Coupled CH₃ and CD₃ tops in 2,5-dimethylfuran

In 2,5-dimethylfuran (SMILES Cc1ccc(C)o1), top 1 is a CH₃ on C and top 2 a CD₃ on C. Let φᵢ be top i's angle from the potential's minimum, right-handed about the bond that points out to it. With pᵢ = −i∂/∂φᵢ, yᵢ = 1 − cos 3φᵢ and sᵢ = sin 3φᵢ, the model on the torus is, in cm⁻¹,

H = 5.45p₁² + 2.83p₂² − 0.31p₁p₂ + 196y₁ + 196y₂ − y₁y₂ − 6s₁s₂.

The potential was fitted to MP2/def2-TZVP energies of relaxed structures (rms error 10 cm⁻¹), and the kinetic terms come from the moments of inertia; the rounded numbers define H. Each pᵢ is conserved modulo 3. Let E(σ₁,σ₂) be the lowest level with pᵢ ≡ σᵢ, and bound E(0,0), E(1,0), E(0,1), E(1,1) and E(1,−1) well enough to order them. All claims are about this model, not about experiment.

Bounds, including derived ones and the separated tops' levels, are rounded outwards (lower ones down, upper ones up), unless marked ≈. The percentage comes from the printed numbers.

First separate the tops, using −0.31p₁p₂ ≥ −0.155(p₁² + p₂²), −y₁y₂ ≥ −0.5(y₁² + y₂²) and −6s₁s₂ ≥ −3(s₁² + s₂²), with y² = 2y − s². Then H ≥ h₁ + h₂, with h₁ = 5.295p₁² + 195y₁ − 2.5s₁² and h₂ = 2.675p₂² + 195y₂ − 2.5s₂². Plane waves with a bounded tail give their two lowest levels from below: h₁ has 64.358 and 186.698 for σ = 0, and 64.369 and 186.318 for σ = ±1; h₂ has 46.377 and 135.992 for σ = 0, and 46.377 and 135.987 for σ = ±1. The sum of the two tops' lowest levels bounds a sector's lowest level. The smaller sum with one top excited, β, bounds its next level.

sector | separable bound | β
(0,0) | 110.735 | 200.35
(1,0) | 110.746 | 200.361
(0,1) | 110.735 | 200.345
(1,1) | 110.746 | 200.356
(1,−1) | 110.746 | 200.356

Against the upper bound E(0,0) ≤ 114.386474 found below, this is 3.65 too low (3.2% of E(0,0), in 400 ms), whereas the product state closest to the last Ritz vector below gives E(0,0) ≤ 114.3891, 0.0026 higher. Switching on one coupling at a time (uncertified), −0.31p₁p₂ moves the level by −0.021 and leaves a slack of 2.2; −y₁y₂ moves the level by −0.023 and leaves a slack of 0.044; −6s₁s₂ moves the level by −0.0091 and leaves a slack of 1.4.

In waves with pᵢ = σᵢ + 3kᵢ, the diagonal is the kinetic energy plus 391, and the elements for a step in (p₁, p₂) are −97.5 for ±(3, 0), −97.5 for ±(0, 3), 1.25 for ±(3, 3) and −1.75 for ±(3, −3). Keep |kᵢ| ≤ M. The Ritz vector's mean and variance, evaluated exactly, go into Temple's inequality with β. In the table it first beats the separable bound at M = 3, where it is 114.5161 − 72.093/(200.35 − 114.5161) ≈ 113.676 for E(0,0). Differences between sectors are taken before the levels' bounds are rounded.

M | E(0,0) | E(1,0) − E(0,0) | E(0,1) − E(0,0) | E(1,1) − E(1,−1) | time
1 | [−14, 150] | [−173, 166] | [−169, 165] | [−185, 186] | 9 ms
2 | [103, 118] | [−15, 14] | [−15, 15] | [−17, 17] | 20 ms
3 | [113.67, 114.52] | [−1.0, 0.9] | [−1.1, 1.0] | [−1.3, 1.3] | 40 ms
4 | [114.363, 114.390] | [−0.016, 0.039] | [−0.043, 0.029] | [−0.048, 0.048] | 60 ms
5 | [114.38610, 114.38651] | [0.01215, 0.01298] | [−0.0007, 0.0006] | [−0.0010, 0.0010] | 90 ms
6 | [114.386470, 114.386475] | [0.012573, 0.012581] | [0.000127, 0.000141] | [−10×10⁻⁶, 10×10⁻⁶] | 100 ms
7 | [114.386473, 114.386474] | [0.012577, 0.012578] | [0.00013661, 0.00013669] | [−8×10⁻⁸, 3×10⁻⁸] | 100 ms
8 | [114.386473, 114.386474] | [0.012577, 0.012578] | [0.00013666, 0.00013667] | [−2.621×10⁻⁸, −2.582×10⁻⁸] | 200 ms
9 | [114.386473, 114.386474] | [0.012577, 0.012578] | [0.00013666, 0.00013667] | [−2.6014×10⁻⁸, −2.6012×10⁻⁸] | 300 ms

The sign of E(1,0) − E(0,0) is fixed at M = 5, the sign of E(0,1) − E(0,0) is fixed at M = 6 and the sign of E(1,1) − E(1,−1) is fixed at M = 8. The last row's bounds also put E(1,0) − E(0,1) in [0.012440, 0.012441] and E(1,1) − E(1,0) in [0.00013664, 0.00013665], so the order in 2,5-dimethylfuran is E(0,0) < E(0,1) < E(1,0) < E(1,1) < E(1,−1). The splitting E(1,0) − E(0,0) is 377.04 to 377.08 MHz. For independent tops the splittings would add; here the mean of E(1,±1) departs from that by an amount in [−6.80×10⁻⁹, −6.79×10⁻⁹]. Alone, and uncertified, −0.31p₁p₂ would make E(1,1) − E(1,−1) equal to −2.5×10⁻⁸, and −6s₁s₂ to 1.1×10⁻¹².

Gaps and ratios use the printed bounds unless stated. Intermediate decimals and uncertified values are each rounded from full precision. The conclusions use the row M = 9.